Sums of squares for the Kitaev chain in a field

Each cell n ∈ ℤ has two spins ½, with Pauli matrices (Xₙ, Yₙ, Zₙ) and (X′ₙ, Y′ₙ, Z′ₙ), and

H = Σₙ [−XₙX′ₙ − Y′ₙYₙ₊₁ − 2 (Zₙ + Z′ₙ)].

Bound the ground-state energy per cell, e, by writing H as a constant plus squares.

Bounds are rounded outwards (lower ones down, upper ones up), but values after ≈ are rounded to the nearest. Gaps come from the printed numbers.

Term by term, e ≥ −6. Anticommuting terms do better: (−X₁X′₁ − Y′₁Y₂ − 2Z′₁)² = 6, which leaves −2Z₁, so e ≥ −2 − √6 ≥ −4.450.

A square A†A has a nonnegative mean, and a Pauli string's lies in [−1, 1]. Write ≃ for equality once summed over translates.
A = 5 − 5Z₂ − Y′₁Y₂ has A†A = 51 − 50Z₂ − 10Y′₁Y₂ ≃ 51 − 50Z₁ − 10Y′₁Y₂.
B = 12 − 10Z′₁ − 5X₁X′₁ − 3Y′₁Y₂ has B†B = 278 − 240Z′₁ − 120X₁X′₁ − 72Y′₁Y₂.
The summand of H is then ≃ (1/25) A†A + (1/120) B†B − 1307/300, so e ≥ −1307/300 ≈ −4.3567.

A better choice:
C = 4 − 4Z₂ − Y′₁Y₂ − X₂X′₂ has C†C = 34 − 32Z₂ − 8Y′₁Y₂ − 8X₂X′₂ ≃ 34 − 32Z₁ − 8X₁X′₁ − 8Y′₁Y₂.
D = 4 − 4Z′₁ − X₁X′₁ − Y′₁Y₂ has D†D = 34 − 32Z′₁ − 8X₁X′₁ − 8Y′₁Y₂.
The summand of H is then ≃ 0.0625 C†C + 0.0625 D†D − 4.25, so e ≥ −4.25.

Matrix-product states of bond dimension χ give e ≤ −4.239311 (χ = 2) and −4.239357 (χ = 4 to 32). From its unrounded means, the best has ⟨C†C⟩ = 0.085 and ⟨D†D⟩ = 0.085. With their weights these contribute 0.0053 + 0.0053 = 0.0106, which up to rounding is its excess over −4.25. The best product state found has −4.000000, which puts the correlation energy at about 0.239357. Gaps to −4.239357 below are fractions of that.

A semidefinite program finds the best squares built from all strings, of limited length, in a window of sites (ordered 1, 1′, 2, …), with leftover terms of H bounded by their size:

most factors | most sites spanned | window | strings | e ≥ | gap | time
1 | 1 | 4 | 13 | −4.25001 | 4.5% | 0.01 s
1 | 1 | 12 | 37 | −4.2464 | 2.9% | 0.02 s
2 | 2 | 4 | 40 | −4.2427 | 1.4% | 0.02 s
2 | 2 | 10 | 112 | −4.239363 | 0.0025% | 0.1 s
2 | 3 | 6 | 100 | −4.239450 | 0.039% | 0.1 s
3 | 3 | 4 | 112 | −4.2427 | 1.4% | 0.06 s
3 | 3 | 6 | 208 | −4.239450 | 0.039% | 0.6 s
2 | 3 | 10 | 184 | −4.239358 | 0.00042% | 0.9 s

So −4.239358 ≤ e ≤ −4.239357. The lower bound comes from the row (2, 3, 10), by a separate certificate that is not printed. The row (2, 2, 10) falls from −4.239363 to −4.23971 when the squares may not use Y′ₙ anywhere, −4.23971 without Yₙ, −4.23971 without X′ₙ and −4.23971 without Xₙ. Dropping the identity, ZₙX′ₙ, XₙZ′ₙ or Y′ₙZₙ₊₁ alone costs at most 0.000010. Other strings, which it uses no more than these, were not tested.

uncertified mean | best row's optimum | trial state
XₙX′ₙ | 0.230 | 0.230
Y′ₙYₙ₊₁ | 0.230 | 0.230
Zₙ | 0.945 | 0.945
Z′ₙ | 0.945 | 0.945